Ground state of a quantum graph with two independent loops and nine Dirichlet ends

The wires are AB, BC, CD, CE, DF, EJ, FG, FH, GJ, GM, HI, JK, KL, LM, BO, CO, DO, EO, GO, HO, KO, LO, MO of length 1. On each, the Hamiltonian is −d²/dx². At an end marked O, ψ = 0. At the vertices A to M, ψ is continuous and its outgoing slopes add up to zero. Bound the lowest level λ₁.

Bounds are rounded outwards (lower ones down, upper ones up), and the tabulated energies are rounded up. Gaps come from the printed bounds.

The total length is 23, and cutting AB or HI would isolate a part from O, so rearrangement onto an interval with one free end gives λ₁ ≥ π²/2116 ≥ 0.00466.

The torsion function w solves −w″ = 1. Its vertex values, named after the vertices, obey Σ(own − neighbour's)/ℓ = Σℓ/2, summed over a vertex's wires, of lengths ℓ:

2A − 2B = 1
−2A + 6B − 2C = 3
−B + 4C − D − E = 2
−2C + 6D − 2F = 3
−2C + 6E − 2J = 3
−2D + 6F − 2G − 2H = 3
−F + 4G − J − M = 2
−2F + 6H − 2I = 3
−2H + 2I = 1
−2E − 2G + 6J − 2K = 3
−2J + 6K − 2L = 3
−2K + 6L − 2M = 3
−2G − 2L + 6M = 3

So (A, B, C, D, E, F, G, H, I, J, K, L, M) = (812, 651, 658, 677, 660, 890, 743, 767, 928, 839, 631, 571, 599)/322.

wire | ℓ | w, with x from the first end | maximum | ∫w | ∫w²
AB | 1 | 58/23 − x²/2 | 58/23 at A | 2.355 | 5.569
BC | 1 | 93/46 + 12x/23 − x²/2 | 2.158 at x = 12/23 | 2.116 | 4.479
CD | 1 | 47/23 + 90x/161 − x²/2 | 2.200 at x = 90/161 | 2.156 | 4.651
CE | 1 | 47/23 + 163x/322 − x²/2 | 2.172 at x = 163/322 | 2.130 | 4.538
DF | 1 | 677/322 + 187x/161 − x²/2 | 2.764 at F | 2.517 | 6.371
EJ | 1 | 330/161 + 170x/161 − x²/2 | 2.606 at J | 2.411 | 5.840
FG | 1 | 445/161 + x/23 − x²/2 | 2.765 at x = 1/23 | 55/21 | 6.878
FH | 1 | 445/161 + 19x/161 − x²/2 | 2.771 at x = 19/161 | 2.656 | 7.070
GJ | 1 | 743/322 + 257x/322 − x²/2 | 2.626 at x = 257/322 | 2.540 | 6.460
GM | 1 | 743/322 + 17x/322 − x²/2 | 2.309 at x = 17/322 | 2.167 | 4.715
HI | 1 | 767/322 + x − x²/2 | 2.882 at I | 2.715 | 7.395
JK | 1 | 839/322 − 47x/322 − x²/2 | 2.606 at J | 2.366 | 5.634
KL | 1 | 631/322 + 101x/322 − x²/2 | 2.009 at x = 101/322 | 1.950 | 3.806
LM | 1 | 571/322 + 27x/46 − x²/2 | 1.946 at x = 27/46 | 1.900 | 3.612
BO | 1 | 93/46 − 35x/23 − x²/2 | 93/46 at B | 1.094 | 1.539
CO | 1 | 47/23 − 71x/46 − x²/2 | 47/23 at C | 1.105 | 1.571
DO | 1 | 677/322 − 258x/161 − x²/2 | 2.102 at D | 1.135 | 1.657
EO | 1 | 330/161 − 499x/322 − x²/2 | 2.050 at E | 1.108 | 1.580
GO | 1 | 743/322 − 291x/161 − x²/2 | 2.307 at G | 1.237 | 1.975
HO | 1 | 767/322 − 303x/161 − x²/2 | 2.382 at H | 1.274 | 2.098
KO | 1 | 631/322 − 235x/161 − x²/2 | 1.960 at K | 1.063 | 1.452
LO | 1 | 571/322 − 205x/161 − x²/2 | 1.773 at L | 0.970 | 1.204
MO | 1 | 599/322 − 219x/161 − x²/2 | 1.860 at M | 1.013 | 1.317

For a positive function, the least value of −w″/w is a lower bound (Barta), so λ₁ ≥ 1/max w ≥ 0.3469. As a trial state, w gives λ₁ ≤ ∫w/∫w² ≈ 42.60/91.41, at most 0.4661.

Grounding one more vertex (ψ = 0 there) gives a lowest level of at most λ₂. The new torsion function peaks at 2.852 for A, 2.817 for B, 2.671 for C, 2.392 for D, 2.752 for E, 2.332 for F, 2.392 for G, 2.450 for H, 2.531 for I, 2.651 for J, 2.788 for K, 2.805 for L and 2.728 for M. With F grounded it has A = 8781/3766, B = 3449/1883, C = 3132/1883, D = 3971/3766, E = 6655/3766, G = 2652/1883, H = 1, I = 3/2, J = 4026/1883, K = 3274/1883, L = 849/538, M = 2816/1883 and peaks at A, so Barta gives λ₂ ≥ 0.428.

With more digits, the energy of w is 42.5983/91.4097 ≈ 0.466015, and its variance is 23/91.4097 − 0.466015² ≈ 0.034444. Temple's inequality needs λ₂ above that energy, so 0.428 is of no use with w. Each further step solves −v″ = w and replaces w by v. The table gives its energy and variance, and Temple's bound both with λ₂ ≥ 0.428 and with λ₂ ≥ 0.697, which an exact count of levels proves.

step | upper | variance | lower, with 0.428 | with 0.697 | smaller gap/upper | time so far
1 | 0.46602 | 0.034444 | no bound | 0.3168 | 32% | <1 ms
2 | 0.4584 | 0.00086 | no bound | 0.4547 | 0.81% | 4 ms
3 | 0.45677 | 0.00026 | no bound | 0.4556 | 0.26% | 8 ms
4 | 0.456183 | 0.000102 | no bound | 0.45575 | 0.095% | 10 ms